Ground-state bootstrap of a soft mode with two components

On the whole of ℝ², with ħ = 1, H = ½(p_x² + p_y²) + V and
  V = −(x² + y²) − 0.1(x² + y²)² − 0.5x²y² + 0.1(x² + y²)³ − 0.25(x³ − 3xy²) + xy.
Bound the ground energy E₀ on both sides.

Bounds, including derived ones, are rounded outwards (lower ones down, upper ones up). Widths, growth factors and percentages come from the printed numbers, and keep two significant digits.

Expanded, V = 0.1x⁶ + 0.3x⁴y² + 0.3x²y⁴ + 0.1y⁶ − 0.1x⁴ − 0.7x²y² − 0.1y⁴ − 0.25x³ + 0.75xy² − x² + xy − y². The partial derivatives of V are
  V_x = 0.6x⁵ + 1.2x³y² + 0.6xy⁴ − 0.4x³ − 1.4xy² − 0.75x² + 0.75y² − 2x + y
  V_y = 0.6x⁴y + 1.2x²y³ + 0.6y⁵ − 1.4x²y − 0.4y³ + 1.5xy + x − 2y
Stationarity, ⟨[H, O]⟩ = 0, gives
  O = xp_x: ⟨p_x²⟩ = 0.6⟨x⁶⟩ + 1.2⟨x⁴y²⟩ + 0.6⟨x²y⁴⟩ − 0.4⟨x⁴⟩ − 1.4⟨x²y²⟩ − 0.75⟨x³⟩ + 0.75⟨xy²⟩ − 2⟨x²⟩ + ⟨xy⟩
  O = yp_y: ⟨p_y²⟩ = 0.6⟨x⁴y²⟩ + 1.2⟨x²y⁴⟩ + 0.6⟨y⁶⟩ − 1.4⟨x²y²⟩ − 0.4⟨y⁴⟩ + 1.5⟨xy²⟩ + ⟨xy⟩ − 2⟨y²⟩
  O = p_x: 0.6⟨x⁵⟩ + 1.2⟨x³y²⟩ + 0.6⟨xy⁴⟩ − 0.4⟨x³⟩ − 1.4⟨xy²⟩ − 0.75⟨x²⟩ + 0.75⟨y²⟩ − 2⟨x⟩ + ⟨y⟩ = 0
  O = p_y: 0.6⟨x⁴y⟩ + 1.2⟨x²y³⟩ + 0.6⟨y⁵⟩ − 1.4⟨x²y⟩ − 0.4⟨y³⟩ + 1.5⟨xy⟩ + ⟨x⟩ − 2⟨y⟩ = 0
So E₀ = ⟨ε⟩, with ε = 0.4x⁶ + 1.2x⁴y² + 1.2x²y⁴ + 0.4y⁶ − 0.3x⁴ − 2.1x²y² − 0.3y⁴ − 0.625x³ + 1.875xy² − 2x² + 2xy − 2y².

Every state has ⟨O†O⟩ ≥ 0, and the ground state also has ⟨O†[H, O]⟩ ≥ 0, as O cannot lower its energy. For O = ∂_x + W, with a polynomial W, these are ⟨P⟩ ≥ 0 and ⟨N⟩ ≥ 0, where
  P = xV_x + W² − W_x, N = ½V_xx − 2WV_x + 0.5|∇W|², and likewise in the other variables.

From below:
  O = ∂_x + 0.49 − 0.43x + 0.4y − 0.23x² + 0.27xy + 0.09y² + 0.36x³ − 0.16x²y + 0.41xy² + 0.11y³: P₁ = 0.7296x⁶ − 0.1152x⁵y + 1.5208x⁴y² − 0.052x³y³ + 0.7329x²y⁴ + 0.0902xy⁵ + 0.0121y⁶ − 0.1656x⁵ + 0.268x⁴y − 0.2102x³y² + 0.142x²y³ + 0.1332xy⁴ + 0.0198y⁵ − 0.6567x⁴ + 0.3014x³y − 1.8491x²y² + 0.282xy³ + 0.0961y⁴ − 0.1994x³ − 0.573x²y + 1.2904xy² + 0.1798y³ − 3.1205x² + 1.2406xy − 0.1618y² + 0.0386x + 0.122y + 0.6701
  O = ∂_y − 0.67 + 0.53x − 0.31y + 0.05x² + 0.25xy + 0.2y² + 0.09x³ + 0.27x²y − 0.37xy² + 0.33y³: P₂ = 0.0081x⁶ + 0.0486x⁵y + 0.6063x⁴y² − 0.1404x³y³ + 1.5151x²y⁴ − 0.2442xy⁵ + 0.7089y⁶ + 0.009x⁵ + 0.072x⁴y + 0.134x³y² − 0.044x²y³ + 0.017xy⁴ + 0.132y⁵ + 0.0979x⁴ + 0.2554x³y − 1.8771x²y² + 0.6792xy³ − 0.5646y⁴ − 0.0676x³ − 0.1278x²y + 2.0528xy² − 0.5662y³ − 0.0561x² + 1.0764xy − 3.1619y² − 0.9602x + 0.0154y + 0.7589
  ε − 0.5P₁ − 0.5P₂ = 0.03115x⁶ + 0.0333x⁵y + 0.13645x⁴y² + 0.0962x³y³ + 0.076x²y⁴ + 0.077xy⁵ + 0.0395y⁶ + 0.0783x⁵ − 0.17x⁴y + 0.0381x³y² − 0.049x²y³ − 0.0751xy⁴ − 0.0759y⁵ − 0.0206x⁴ − 0.2784x³y − 0.2369x²y² − 0.4806xy³ − 0.06575y⁴ − 0.4915x³ + 0.3504x²y + 0.2034xy² + 0.1932y³ − 0.4117x² + 0.8415xy − 0.33815y² + 0.4608x − 0.0687y − 0.7145
This is −1.93 plus a sum of squares, whose exact Gram matrix has size 10.
Hence E₀ ≥ −1.93.

From above:
  O = ∂_x + 1.7x + 0.1y − 0.1xy − 0.1y² − 0.1x²y − 0.1xy²: N₃ = 0.12x⁷y + 0.12x⁶y² + 0.24x⁵y³ + 0.24x⁴y⁴ + 0.12x³y⁵ + 0.12x²y⁶ + 0.12x⁶y + 0.12x⁵y² + 0.24x⁴y³ + 0.24x³y⁴ + 0.12x²y⁵ + 0.12xy⁶ − 2.04x⁶ − 0.2x⁵y − 4.16x⁴y² − 0.52x³y³ − 2.32x²y⁴ − 0.12xy⁵ − 0.23x⁴y − 0.23x³y² − 0.13x²y³ − 0.13xy⁴ + 2.865x⁴ − 0.45x³y + 6.25x²y² + 0.65xy³ + 0.455y⁴ + 2.56x³ − 0.21x²y − 2.69xy² + 0.06y³ + 6.195x² − 3.34xy − 1.045y² − 0.76x − 0.19y + 0.45
  O = ∂_y + 2y + 0.1x² + 0.1xy + 0.1x³ + 0.1x²y: N₄ = −0.12x⁷y − 0.12x⁶y² − 0.24x⁵y³ − 0.24x⁴y⁴ − 0.12x³y⁵ − 0.12x²y⁶ − 0.12x⁶y − 0.12x⁵y² − 0.24x⁴y³ − 0.24x³y⁴ − 0.12x²y⁵ − 0.12xy⁶ + 0.28x⁵y − 2.12x⁴y² + 0.08x³y³ − 4.72x²y⁴ − 2.4y⁶ − 0.02x⁴y − 0.02x³y² + 0.08x²y³ + 0.08xy⁴ + 0.15x⁴ − 0.04x³y + 7.52x²y² + 3.1y⁴ − 0.13x³ + 0.27x²y − 5.58xy² − 0.475x² − 3.98xy + 7.405y² + 0.95x + 1
  −ε − 0.23N₃ − 0.23N₄ − 0.08V_x + 0.09V_y = 0.0692x⁶ − 0.0184x⁵y + 0.2444x⁴y² + 0.1012x³y³ + 0.4192x²y⁴ + 0.0276xy⁵ + 0.152y⁶ − 0.048x⁵ + 0.1115x⁴y − 0.0385x³y² + 0.1195x²y³ − 0.0365xy⁴ + 0.054y⁵ − 0.39345x⁴ + 0.1127x³y − 1.0671x²y² − 0.1495xy³ − 0.51765y⁴ + 0.0981x³ − 0.1398x²y + 0.1391xy² − 0.0498y³ + 0.7444x² − 0.1814xy + 0.4772y² + 0.2063x − 0.2163y − 0.3335
This is −0.65 plus a sum of squares, whose exact Gram matrix has size 9.
Hence E₀ ≤ 0.65.

Give weight 1 to x and y and weight 3 to each momentum. Both conditions, for all O up to a total weight, and stationarity, for products of two such O, form a semidefinite program in the moments. Its least and greatest ⟨H⟩ bound E₀, and its duals are checked exactly. The width between the bounds is relative to the zero-point energy, E₀ − min V ≈ 3.44.

constraints | free moments | lower | upper | width | seconds
⟨V⟩ with position moments only | 27 | −5.0742 | none | — | 0.02
weight 3, without ⟨O†[H, O]⟩ ≥ 0 | 24 | −1.88 | none | — | 0.03
weight 3 (12 operators) | 33 | −1.88 | 0.16 | 0.59 | 0.07
weight 4 (21 operators) | 60 | −1.647 | −0.49 | 0.34 | 0.2
weight 5 (33 operators) | 94 | −1.6372 | −0.79 | 0.25 | 1
weight 6 (51 operators) | 126 | −1.635005 | −1.14 | 0.14 | 4
weight 7 (75 operators) | 177 | −1.63499059 | −1.63475 | 7.0×10⁻⁵ | 18
weight 8 (105 operators) | 240 | −1.63499042 | −1.63499013 | 8.4×10⁻⁸ | 71

Trial states give E₀ ≤ −1.582 (Hartree product) and E₀ ≤ −1.63499040 (44 oscillator states a variable). The bootstrap's upper bound passes the first at weight 7.

With constraints left out at weight 5, each bound's distance from the opposite end of the best interval, [−1.63499042, −1.63499040], grows by the factor in brackets:

restriction | lower | upper
no O above weight 3 mixes variables | −1.669 (×15) | −0.30 (×1.6)
⟨O†O⟩ only without momenta | −3.48 (×830) | −0.34 (×1.5)
⟨O†[H, O]⟩ ≥ 0 only to weight 4, stationarity kept | −1.6393 (×2.0) | −0.73 (×1.1)
⟨O†O⟩ only to weight 4 | −1.6448 (×4.4) | −0.61 (×1.2)
no O of weight 5 acts on x | −1.6444 (×4.3) | −0.59 (×1.2)

The same constraints bound other means. The further columns are uncertified.

mean of | certified at weight 5 | a loose optimum at weight 3, without ⟨O†[H, O]⟩ ≥ 0 | Hartree product state
x | [−1.0, 1.1] | −0.30 | −0.95
y | [−0.7, 1.3] | 0.39 | 1.20
x² | [0.93, 1.49] | 1.35 | 1.09
y² | [0.68, 1.66] | 1.46 | 1.64
xy | [−1.16, −0.34] | −0.82 | −1.14
x⁴ | [1.6, 3.4] | 2.38 | 1.80
p_x² | [0.72, 1.45] | 1.08 | 1.46

The covariance of x and y is in [−2.6, 1.0], which leaves its sign open. A Gaussian with variances 0.16 and 0.15, centred at (−0.96, 1.2), gives E₀ ≤ −1.456, above the best upper bound by 5.2% of the zero-point energy. The harmonic approximation min V + ½Σω, with min V ≈ −5.074 and ω ≈ 2.98, 4.67, gives −1.249, which is provably too high.